Particular solutions in a convex quadrilateral

The vertices are A(0, 0), B(3, 1), C(5, 3) and D(0, 2), anticlockwise. Enclose the lowest eigenvalues of the continuum −∇² with hard walls.

Bounds are rounded outwards (lower ones down, upper ones up), and the relative error ε is rounded up.

In polar coordinates about a corner, with θ = 0 on the next side and continuous across the polygon, write [ν] = J_ν(2.02r) sin νθ. If ν is a multiple of 180°/angle, this vanishes on both adjacent sides. The sum u of the terms below solves −∇²u = 2.02²u exactly, and is fitted to be small on the walls. Every fit starts from an accurate finite-element estimate of the level.

corner | angle | terms | r, θ at (1.4, 1.4) | value there
A | 71.57° | 0.06[2.515] − 0.12[5.030] | 1.980, 26.6° | 0.0132
B | 153.43° | 0.59[1.173] − 0.35[2.346] + 0.43[3.519] − 0.29[4.693] − 0.47[5.866] | 1.649, 121.0° | 0.3803
C | 33.69° | −0.09[5.343] | 3.940, 12.7° | −0.0222
D | 101.31° | 1.07[1.777] − 0.95[3.553] + 0.61[5.330] | 1.523, 66.8° | 0.6294

side | u at its midpoint, corner by corner | proved bound on its size along the side
AB | −0.008 + 0.019 = 0.011 | 0.024
BC | 0.004 − 0.018 = −0.014 | 0.030
CD | −0.045 + 0.058 = 0.013 | 0.031
DA | −0.011 + 0.019 = 0.008 | 0.021

On the disc of radius 0.85 about (1.4, 1.4), the angular mean of u is 1.001 J₀(2.02r), whose square integrates to 1.001²π×0.85²(J₀² + J₁²), with J₀ = 0.388 and J₁ = 0.579 at the rim. So ‖u‖ ≥ 1.05. Then ε = (wall maximum)√area/‖u‖ ≤ 0.031√7/1.05 ≤ 0.079, and Moler–Payne puts a level between 2.02²/(1 ± ε), in [3.78, 4.44]. It is λ₁, since finite elements prove λ₂ ≥ 6.33. Longer sums, with the wavenumber refitted, give:

terms | relative error ε | lower | upper | time
16 | 0.054 | 3.91 | 4.36 | 90 ms
24 | 0.0022 | 4.122 | 4.141 | 0.1 s
32 | 0.0011 | 4.1265 | 4.1357 | 0.2 s
40 | 7.4×10⁻⁵ | 4.13083 | 4.13145 | 0.2 s
48 | 9.5×10⁻⁶ | 4.131105 | 4.131184 | 0.2 s

With one corner left out and all 32 terms placed at the others, ε is 0.021 without B (ν = 1.173), 0.0025 without A (ν = 2.515), 0.0025 without D (ν = 1.777) and 0.0020 without C (ν = 5.343).

Higher levels are enclosed in the same way, and numbered by finite-element bounds on their neighbours.

level | the one before ≤ | the next ≥ | ε, 48 terms | enclosure
2 | 4.14 | 9.53 | 1.2×10⁻⁵ | 6.38448 to 6.38465
3 | 6.39 | 13.1 | 5.1×10⁻⁶ | 9.652129 to 9.652229
4 | 9.66 | 13.8 | 6.2×10⁻⁵ | 13.3739 to 13.3756